Cutting a nine-site piece of the triangular lattice into fragments: lower bounds in the Hubbard model

The sites, with one orbital each, lie on a triangular grid:

 1   2   3   4
   5       6   7
 8   9

The 12 nearest-neighbour bonds are 1–2–3–4, 6–7, 8–9, 1–5, 2–5, 3–6, 4–6, 4–7, 5–8 and 5–9. The Hamiltonian is H = −t Σ hᵢⱼ + Σ εᵢnᵢ + U Σ nᵢ↑nᵢ↓, where hᵢⱼ = Σσ (c†ᵢσ cⱼσ + h.c.) hops along a bond. Here t = −1 and U = 4, so energies are in units of |t|. The site energy εᵢ is 2 on site 2, and 0 elsewhere.

We bound E₀, the lowest energy of this finite lattice model with seven electrons, using interacting pieces of at most six sites.

Bounds are rounded outwards (lower ones down, upper ones up, after a tiny safety margin that can shift even round values), unless marked “about”. Gaps and percentages come from the printed numbers.

From above, the best determinant found gives −5.236 and a Lanczos vector of spin 1/2 over 10,584 determinants gives E₀ ≤ −5.948, with a hopping energy of −8.34. For a lower bound, put xᵢ = nᵢ − 1 and qᵢ = xᵢ²/2. Since Σxᵢ = −2, the on-site terms equal 4Σqᵢ + 2x₂ − 2, and any multiple μ(Σxᵢ + 2) can be subtracted. If H is cut into pieces, E₀ is at least the sum of their lowest eigenvalues, each taken over all electron numbers N and spins S (Anderson's bound).

Start with the bonds. Each term is shared equally among those of the 12 pieces that contain it. Here μ = −3, which leaves a constant of 4. Like pieces share a row.

piece | how many | N, S | energy ≥
h₁₂ + 2q₁ + (4/3)q₂ + (3/2)x₁ + (5/3)x₂ | 1 | 1, 1/2 | −1.781
h₁₅ + 2q₁ + q₅ + (3/2)x₁ + (3/4)x₅ | 3 | 2, 0 | −1.450
h₂₃ + (4/3)(q₂ + q₃) + (5/3)x₂ + x₃ | 1 | 1, 1/2 | −1.721
h₂₅ + (4/3)q₂ + q₅ + (5/3)x₂ + (3/4)x₅ | 1 | 1, 1/2 | −1.694
h₃₄ + (4/3)(q₃ + q₄) + x₃ + x₄ | 3 | 2, 0 | −1.442
h₄₇ + (4/3)q₄ + 2q₇ + x₄ + (3/2)x₇ | 2 | 1, 1/2 | −1.421
h₈₉ + 2(q₈ + q₉) + (3/2)(x₈ + x₉) | 1 | 1, 1/2 | −1.501

So E₀ ≥ 4 − 1.781 − 3×1.450 − 1.721 − 1.694 − 3×1.442 − 2×1.421 − 1.501 = −14.215. The pieces' ground states disagree: ⟨q₈⟩ is 0.179 in {5, 8} but 0.250 in {8, 9} (the symmetry-averaged trial state has 0.119). Moving a little of a term to the piece where it contributes the higher energy raises the sum.

The next table tunes the shares, then adds a free-electron piece that spans the whole graph (its minimum is −Σ|one-electron levels|), and then lets overlapping pieces trade terms Sᵢ·Sⱼ, xᵢxⱼ and longer hops that cancel in the sum. Each entry has its own tuned μ. A piece that lies inside a larger one is dropped.

pieces | how many | sites in each | equal | tuned | free piece | trades | gap/hopping energy | seconds
bonds | 12 | 2 | −14.133 | −13.707 | −8.306 | −8.306 | 28% | 1.3
stars (a site and its neighbours) | 4 | 4–5 | −6.995 | −6.474 | −6.469 | −6.302 | 4.2% | 2.3
connected triples | 14 | 3 | −10.350 | −7.147 | −6.963 | −6.897 | 11% | 2.3
connected sets of four | 15 | 4 | −9.213 | −6.529 | −6.521 | −6.337 | 4.7% | 4.8
bonds with all their neighbours | 3 | 5–6 | −6.632 | −6.057 | −6.057 | −6.038 | 1.1% | 11

For the bonds with all their neighbours, the three steps remove 84%, 0% and 3% of the equal shares' gap. Without the free piece, the tuned bonds do worse than simply dropping U, which gives about −9.37.

Here is a whole certificate on the bonds with all their neighbours, with the shares from the column “tuned” rounded. Here μ = −1.51, which leaves a constant of 1.02. A piece's slack is its mean in the trial state less its bound.

piece | copies | N, S | energy ≥ | slack
0.01q₂ | 1 | 1, 1/2 | −0.001 | 0.004
h₁₂ + h₁₅ + h₂₅ + h₅₈ + h₅₉ + h₈₉ + 0.35h₂₃ + 4(q₁ + q₅ + q₈ + q₉) + 3.27q₂ + 0.54q₃ + 1.51(x₁ + x₅ + x₈ + x₉) + 2.84x₂ + 0.22x₃ | 1 | 4, 0 | −3.967 | 0.053
0.65h₂₃ + h₃₄ + h₃₆ + h₄₆ + h₄₇ + h₆₇ + 0.72q₂ + 3.46q₃ + 4(q₄ + q₆ + q₇) + 0.67x₂ + 1.29x₃ + 1.51(x₄ + x₆ + x₇) | 1 | 3, 1/2 | −3.114 | 0.056

So E₀ ≥ 1.02 − 0.001 − 3.967 − 3.114 = −6.062. The slacks add up to 0.113, which is this certificate's gap up to rounding, and 50% of that lies in the piece on {2, 3, 4, 6, 7}. The best entry in the table of all the cuts gives −6.038 ≤ E₀ ≤ −5.948.